A wire network of four cells at flux 1/4 per square

1 · ·
2 3 ·
4 4 4

Equal digits mark the unit squares of one cell, and thin wires follow the cells' outlines. With f = 1/4 flux quanta per square, bound the lowest eigenvalue λ of (−i d/ds − a)², where a is the vector potential along a wire and junctions are Kirchhoff. In a superconductor, λ sets the Little–Parks shift of Tc.

Bounds are rounded outwards (lower ones down, upper ones up). Percentages come from the printed bounds.

From the picture's lower left corner, the junctions are at A(0, 2), B(1, 2), C(0, 1), D(1, 1), E(2, 1). A ring of length P whose flux is δ from an integer costs at least (2πδ/P)². Share out each wire's kinetic energy among rings:

cells enclosed | wires | P | flux | level | share | share×level ≥
1 | AB AB′ | 4 | 1/4 | π²/64 | 1/6 | 0.0257
3 | BD BE DE | 4 | 1/4 | π²/64 | 1/6 | 0.0257
4 | CD CE DE | 8 | 3/4 | π²/256 | 1/3 | 0.0128
1, 2 | AB′ AC BD CD | 6 | 1/2 | π²/36 | 1/6 | 0.0456
2, 3 | AB AC BE CD DE | 6 | 1/2 | π²/36 | 1/6 | 0.0456
1, 2, 3, 4 | AB′ AC BE CE | 12 | 3/2 | π²/144 | 2/3 | 0.0456

No wire's shares may exceed 1 in all, and each wire collects share×level from every ring through it. The phase θ is for later.

wire | cells beside it | ℓ | θ = 2πf∫x dy | share used | cost per probability
AB | 1, 2 | 1 | 0 | 1/3 | 0.0257 + 0.0456 = 0.0713
AB′ | 1 | 3 | −π/2 | 1 | 0.0257 + 0.0456 + 0.0456 = 0.1169
AC | 2 | 1 | 0 | 1 | 0.0456 + 0.0456 + 0.0456 = 0.1368
BD | 2, 3 | 1 | −π/2 | 1/3 | 0.0257 + 0.0456 = 0.0713
BE | 3 | 2 | −π | 1 | 0.0257 + 0.0456 + 0.0456 = 0.1169
CD | 2, 4 | 1 | 0 | 2/3 | 0.0128 + 0.0456 + 0.0456 = 0.1040
CE | 4 | 6 | 3π/2 | 1 | 0.0128 + 0.0456 = 0.0584
DE | 3, 4 | 1 | 0 | 2/3 | 0.0257 + 0.0128 + 0.0456 = 0.0841

The cheapest wire bounds the whole, so λ ≥ 0.0584, set by CE. From above, London's trial state has constant modulus. If its phase winds (0, 0, 0, 1) times around the cells, its loop currents 2πj obey Kirchhoff's equations, with lengths as resistances and winding − flux as the source:

4j₁ − j₂ = −1/4
−j₁ + 4j₂ − j₃ − j₄ = −1/4
−j₂ + 4j₃ − j₄ = −1/4
−j₂ − j₃ + 8j₄ = 1 − 3/4

Thus j ≈ (−0.08863, −0.10452, −0.08680, 0.00733), and Σj×(right side) ≈ 0.07182. Times 4π², over the total length 16, this gives λ ≤ 0.1773. The windings (1, 0, 0, 1) give the next-lowest value, 0.4035.

Solving on each wire gives an exact count. The levels below k² number Σ⌊kℓ/π⌋ plus the negative pivots of the Hermitian matrix with diagonal Σ cot kℓ and off-diagonals −Σexp(iθ)/sin kℓ.

Here every kℓ is below π, so only the pivots count.

k | pivots, A to E | count
0.3489 | 6.08, 5.64, 3.11, 4.32, 0.0038 | 0
0.349 | 6.07, 5.64, 3.10, 4.32, −6.3×10⁻⁵ | 1

The count gives 0.121731 ≤ λ ≤ 0.121801. The rings reach 48% of that upper bound, and London's exceeds it by 46%.

The three methods at this and other fields:

flux f | rings' bound, best shares | λ | London's bound | windings
1/12 | 0.0321 | 0.0520 to 0.0521 | 0.0533 | (0, 0, 0, 0)
1/6 | 0.0656 | 0.118 to 0.119 | 0.125 | (0, 0, 0, 1)
1/4 | 0.0608 | 0.121731 to 0.121801 | 0.178 | (0, 0, 0, 1)
1/3 | 0.0438 | 0.126 to 0.127 | 0.317 | (0, 1, 0, 1)
5/12 | 0.0644 | 0.147 to 0.148 | 0.330 | (0, 1, 0, 1)
1/2 | 0.143 | 0.176 to 0.177 | 0.426 | (0, 1, 0, 2)